Blume–Capel model on the honeycomb lattice, with J₁, J₂, J₃, J₄, J₅ and D

The infinite honeycomb lattice consists of the integer points (x, y) with x − y not divisible by 3, with metric R² = x² + xy + y². Each site has a spin S = 0 or ±1, and H = Σ J SᵢSⱼ + Σ D Sᵢ², counting each pair once, with couplings labelled by symmetry class.

class | R² | example | pairs per site
1 | 1 | (1,0) to (0,1) | 3/2
2 | 3 | (2,0) to (0,1) | 3
3 | 4 | (−1,0) to (1,0) | 3/2
4 | 7 | (−2,0) to (0,1) | 3
5 | 9 | (−2,0) to (1,0) | 3

Bound the ground-state energy per site, E₀, for (J₁, J₂, J₃, J₄, J₅, D) = (4, −2, −1, −1, 1, 2), (−20, −12, 2, 3, 8, 13), (6, 1, 1, −1, 1, −1) and (4, 2, −1, 1, −1, −1).

With spatial averages Q = ⟨S²⟩ and C = ⟨SᵢSⱼ⟩, the energy per site is E = (3/2)J₁C₁ + 3J₂C₂ + (3/2)J₃C₃ + 3J₄C₄ + 3J₅C₅ + DQ. An inequality that holds in every state of a small cluster can be averaged over all the cluster's symmetry images. That makes it a linear constraint on these moments in any configuration, periodic or not. Below, a, b, c, … are the values on a cluster's sites, in order, and brackets give the classes of their pairs. Each step adds a constraint that the last optimum violates, and minimizes E again. The steps were picked from a wider search, with the final certificate known.

For (4, −2, −1, −1, 1, 2), E = 2Q + 6C₁ − 6C₂ − (3/2)C₃ − 3C₄ + 3C₅. Term by term, E ≥ −39/2 at the moments (Q, C₁, C₂, C₃, C₄, C₅) = (0, −1, 1, 1, 1, −1).
On the pair a (−2,0), b (0,1) [in class 4], the integer N = a−b has ⟨N⟩ = 0 and ⟨N²⟩ = 2Q − 2C₄, so N(N−1) ≥ 0 gives L₁ = Q − C₄ ≥ 0. It was −1 at the last optimum; now linear programming gives E ≥ −35/2 at (1, −1, 1, 1, 1, −1).
On the triangle a (−1,0), b (2,0), c (0,1) [ac, bc in class 2; ab in 5], (2c−a−b)(2c−a−b−1) ≥ 0 gives L₂ = 3Q − 4C₂ + C₅ ≥ 0. It was −2; now E ≥ −29/2 at (1, −1, 1/2, 1, 1, −1).
On (−1,0), (2,0), (0,2) [bc in 3; ac in 4; ab in 5], (2c−a−b)(2c−a−b−1) ≥ 0 gives L₃ = 3Q − 2C₃ − 2C₄ + C₅ ≥ 0. It was −2; now E ≥ −13 at (1, −1, 1/2, 0, 1, −1).
On (0,−1), (1,0), (2,0) [bc in 1; ab in 2; ac in 4], (b+c−2a)(b+c−2a−1) ≥ 0 gives L₄ = 3Q + C₁ − 2C₂ − 2C₄ ≥ 0. It was −1; now E ≥ −49/4 at (1, −1, 1/2, 1/2, 1/2, −1).
On the sites of L₂, ab − ac − bc ≥ −1 in all 3³ states, so L₅ = 1 − 2C₂ + C₅ ≥ 0. It was −1; now E ≥ −10 at (1, −1, 1/2, 1, 1/2, 0).
On the sites of L₄, −ab − ac + bc ≥ −1 in all 3³ states, so L₆ = 1 + C₁ − C₂ − C₄ ≥ 0. It was −1; now E ≥ −17/2 at (1, −1, 0, 1, 0, −1).
On (0,1), (3,1), (0,4) [all pairs in class 5], ab + ac + bc ≥ −1 in all 3³ states, so L₇ = 1 + 3C₅ ≥ 0. It was −2; now E ≥ −151/18 at (5/9, −1, 1/3, 1, −1/3, −1/3).
On the rectangle a (0,−1), b (−1,0), c (1,0), d (0,1) [ab, cd in 1; ac, bd in 2; ad, bc in 3], N = a+b−c−d has ⟨N⟩ = 0 and ⟨N²⟩ = 4Q + 4C₁ − 4C₂ − 4C₃, so N(N−1) ≥ 0 gives L₈ = Q + C₁ − C₂ − C₃ ≥ 0. It was −16/9; now E ≥ −103/18 at (5/9, −1, 1/3, −7/9, −1/3, −1/3).
On (−1,0), (1,0), (2,0) [bc in 1; ab in 3; ac in 5], ab + ac + bc ≥ −1 in all 3³ states, so L₉ = 1 + C₁ + C₃ + C₅ ≥ 0. It was −10/9; now E ≥ −5 at (1, −2/3, 1/3, 0, 0, −1/3).
The certificate is E + 5 = (3/8)L₅ + 3L₆ + (5/8)L₇ + (9/4)L₈ + (3/4)L₉ + (1/4)(1 − Q), in which no term is negative. From above, a search of periodic cells suggests S = −1 where x − y ≡ 1, 4, 8, 11 mod 12; otherwise S = +1 (8-site cell). Per cell SᵢSⱼ sums to −8 over 12, 8 over 24, 0 over 12, 0 over 24 and −8 over 24 pairs, which matches the optimum, so E₀ = −5.
Relative to the ordering energy (a uniformly random configuration’s energy minus this one’s), 4/3 + 5 = 19/3, the gap went 229%, 197%, 150%, 126%, 114%, 79%, 55%, 54%, 11%, 0, and dropping one constraint reopens it to 3.9% (L₅), 39% (L₆), 20% (L₇), 54% (L₈) or 11% (L₉). For general couplings the multipliers are (3J₃ + 6J₄ − 3J₁ − 12J₂)/8 on L₅, −3J₄ on L₆, (4J₂ + 8J₅ − J₁ − 3J₃ − 6J₄)/8 on L₇, (3J₁ − 3J₃ + 6J₄)/4 on L₈, (3J₁ + 3J₃ + 6J₄)/4 on L₉ and (3J₁ − 3J₃ + 6J₄ − 4D)/4 on (1 − Q). Varying J₂ alone, the proof holds for −13/4 ≤ J₂ ≤ −7/4. Below −13/4 the structure is beaten by S = −1 where x − y ≡ 2 mod 3; otherwise S = +1 (2-site cell), with moments (1, −1, 1, −1, −1, 1).

For (−20, −12, 2, 3, 8, 13), E = 13Q − 30C₁ − 36C₂ + 3C₃ + 9C₄ + 24C₅. With L₁ to L₉, E ≥ −493/9 at (5/9, 1, 1/3, −1, −1, −1/3).
On (1,0), (0,1) [in class 1], (b−a)(b−a−1) ≥ 0 gives L₁₀ = Q − C₁ ≥ 0. It was −4/9; now E ≥ −49 at (1, 1, 1/3, −1, −1, −1/3).
On the sites of L₄, −ab + ac − bc ≥ −1 in all 3³ states, so L₁₁ = 1 − C₁ − C₂ + C₄ ≥ 0. It was −4/3; now E ≥ −37 at (1, 1, 1/3, −1, 1/3, −1/3).
On the sites of L₈, N = b+c−a−d has ⟨N⟩ = 0 and ⟨N²⟩ = 4Q − 4C₁ − 4C₂ + 4C₃, so N(N−1) ≥ 0 gives L₁₂ = Q − C₁ − C₂ + C₃ ≥ 0. It was −4/3; now E ≥ −33 at (1, 1, 1/3, 1/3, 1/3, −1/3).
On the sites of L₉, −ab + ac − bc ≥ −1 in all 3³ states, so L₁₃ = 1 − C₁ − C₃ + C₅ ≥ 0. It was −2/3; now E ≥ −247/9 at (5/9, 4/9, 1/3, 2/9, −2/9, −1/3).
On a (0,1), b (3,1), c (0,2), d (0,4) [ac in 1; cd in 3; bc in 4; ab, ad, bd in 5], 2a² + 2ab − 2ac + 2ad − bc + bd − cd ≥ −1 in all 3⁴ states, so L₁₄ = 1 + 2Q − 2C₁ − C₃ − C₄ + 5C₅ ≥ 0. It was −4/9; now E ≥ −27 at (1, 2/3, 1/3, 0, 0, −1/3).
The certificate is E + 27 = (15/2)L₅ + (3/2)L₇ + 10L₁₁ + 11L₁₂ + 7L₁₃ + L₁₄. Take S = −1 where x − y ≡ 1, 2, 4, 5 mod 12; otherwise S = +1 (8-site cell). Per cell SᵢSⱼ sums to 8 over 12, 8 over 24, 0 over 12, 0 over 24 and −8 over 24 pairs, which matches the optimum, so E₀ = −27.
Relative to the ordering energy, 26/3 + 27 = 107/3, the gap went 78%, 62%, 28%, 17%, 1.2%, 0, and dropping one constraint reopens it to 14% (L₅), 25% (L₁₁), 28% (L₁₂), 5.6% (L₁₃) or 1.2% (L₁₄). Dropping just L₇ costs nothing. The simpler choice of S = −1 everywhere has moments (1, 1, 1, 1, 1, 1), so the certificate's nonzero terms are L₇ = 4 and L₁₄ = 4, and it lies (3/2)·4 + 4 = 10 above the lower bound.

For (6, 1, 1, −1, 1, −1), E = −Q + 9C₁ + 3C₂ + (3/2)C₃ − 3C₄ + 3C₅. With L₁ to L₁₄, E ≥ −33/2 at (1, −1, −1, 1/3, 1, −1/3).
On (1,0), (3,1), (0,2) [ac in 2; ab, bc in 4], (a−2b+c)(a−2b+c−1) ≥ 0 gives L₁₅ = 3Q + C₂ − 4C₄ ≥ 0. It was −2; now E ≥ −15 at (1, −1, −1, 1/3, 1/2, −1/3).
On (1,0), (2,0), (0,1) [ab, ac in 1; bc in 2], ab + ac + bc ≥ −1 in all 3³ states, so L₁₆ = 1 + 2C₁ + C₂ ≥ 0. It was −2; now E ≥ −123/14 at (1, −3/7, −1/7, −5/21, 5/7, −1/3).
On the sites of L₁₅, −ab + ac − bc ≥ −1 in all 3³ states, so L₁₇ = 1 + C₂ − 2C₄ ≥ 0. It was −4/7; now E ≥ −33/4 at (1, −1/2, 0, −1/6, 1/2, −1/3).
On a (1,−1), b (−1,0), c (1,0), d (2,0), e (0,2), add these lines, whose means follow the arrows:
  ac + cd → 2C₁
  ab + ad − ce → C₂
  bc − de → 0, in class 3
  −(ae + be) → −2C₄
  bd → C₅
Over 3⁵ states the least sum is −2, so L₁₈ = 2 + 2C₁ + C₂ − 2C₄ + C₅ ≥ 0. It was −1/3; now E ≥ −47/6 at (1, −5/9, 1/9, −1/9, 1/3, −1/3).
The certificate is E + 47/6 = (1/2)L₆ + (1/12)L₇ + (3/2)L₉ + (9/4)L₁₆ + (5/4)L₁₈ + (1 − Q). Take S = −1 at (0,−1), (2,0), (−1,1), (0,1), (1,2), (1,3); otherwise S = +1, with periods (3,−3), (3,3) (12-site cell). Per cell SᵢSⱼ sums to −10 over 18, 4 over 36, −2 over 18, 12 over 36 and −12 over 36 pairs, which matches the optimum, so E₀ = −47/6.
Relative to the ordering energy, −2/3 + 47/6 = 43/6, the gap went 121%, 100%, 13%, 5.8%, 0, and dropping one constraint reopens it to 4.7% (L₆), 0.93% (L₇), 19% (L₉), 51% (L₁₆) or 5.8% (L₁₈). For general couplings the multipliers are (J₁ − 4J₂ − J₃)/2 on L₆, (J₁ − 4J₂ − 7J₃ + 6J₄ + 12J₅)/12 on L₇, 3J₃/2 on L₉, (3J₁ − 3J₃ + 6J₄)/4 on L₁₆, (4J₂ + J₃ − J₁ − 6J₄)/4 on L₁₈ and −D on (1 − Q). Varying J₃ alone, the proof holds for 0 ≤ J₃ ≤ 8/7.

For (4, 2, −1, 1, −1, −1), E = −Q + 6C₁ + 6C₂ − (3/2)C₃ + 3C₄ − 3C₅. With L₁ to L₁₈, E ≥ −29/2 at (1, 0, −1, 1, −1, 1).
On the sites of L₉, (b+2c−3a)(b+2c−3a−1) ≥ 0 gives L₁₉ = 7Q + 2C₁ − 3C₃ − 6C₅ ≥ 0. It was −2; now E ≥ −27/2 at (1, 0, −1, 1, −1, 2/3).
On the sites of L₁₅, ab + ac + bc ≥ −1 in all 3³ states, so L₂₀ = 1 + C₂ + 2C₄ ≥ 0. It was −2; now E ≥ −21/2 at (1, 0, −1, 1, 0, 2/3).
On (2,0), (0,1), (1,2) [all pairs in class 2], ab + ac + bc ≥ −1 in all 3³ states, so L₂₁ = 1 + 3C₂ ≥ 0. It was −2; now E ≥ −55/6 at (1, −1/3, −1/3, 1, −1/3, 5/9).
On the sites of L₃, −ab + ac − bc ≥ −1 in all 3³ states, so L₂₂ = 1 − C₃ + C₄ − C₅ ≥ 0. It was −8/9; now E ≥ −17/2 at (1, −1/3, −1/3, −1/3, −1/3, 1).
On a (1,0), b (2,0), c (−1,1), d (0,1), e (0,2), add:
  ab + ad + cd + de → 4C₁
  ac + ae + bd + ce → 4C₂
  be → C₃
  bc → C₄
Over 3⁵ states the least sum is −2, so L₂₃ = 2 + 4C₁ + 4C₂ + C₃ + C₄ ≥ 0. It was −4/3; now E ≥ −133/18 at (1, −1/3, −1/3, 11/27, 7/27, 23/27).
On the sites of L₉, −ab − ac + bc ≥ −1 in all 3³ states, so L₂₄ = 1 + C₁ − C₃ − C₅ ≥ 0. It was −16/27; now E ≥ −41/6 at (1, −1/9, −1/3, −1/9, −1/9, 1).
The certificate is E + 41/6 = (1/3)L₂₁ + (7/4)L₂₂ + (5/4)L₂₃ + L₂₄ + (1 − Q) + (1/4)(1 − C₅). Take S = −1 at (1,0), (0,1), (0,2); otherwise S = +1, with periods (3,0), (0,3) (6-site √3×√3 cell). Per cell SᵢSⱼ sums to −1 over 9, −6 over 18, −1 over 9, −2 over 18 and 18 over 18 pairs, which matches the optimum, so E₀ = −41/6.
Relative to the ordering energy, −2/3 + 41/6 = 37/6, the gap went 124%, 108%, 59%, 38%, 27%, 9.0%, 0, and dropping one constraint reopens it to 6.2% (L₂₁), 7.6% (L₂₂), 27% (L₂₃) or 9.0% (L₂₄). As C₃ = −1/9 − (2/9)L₂₁ − (1/6)L₂₂ + (1/6)L₂₃ − (2/3)L₂₄ + (5/6)(1 − C₅), any configuration within ε of E₀ has −1/9 − (2/3)ε ≤ C₃ ≤ −1/9 + (10/3)ε.

The searches whose results were kept took 0.4 s.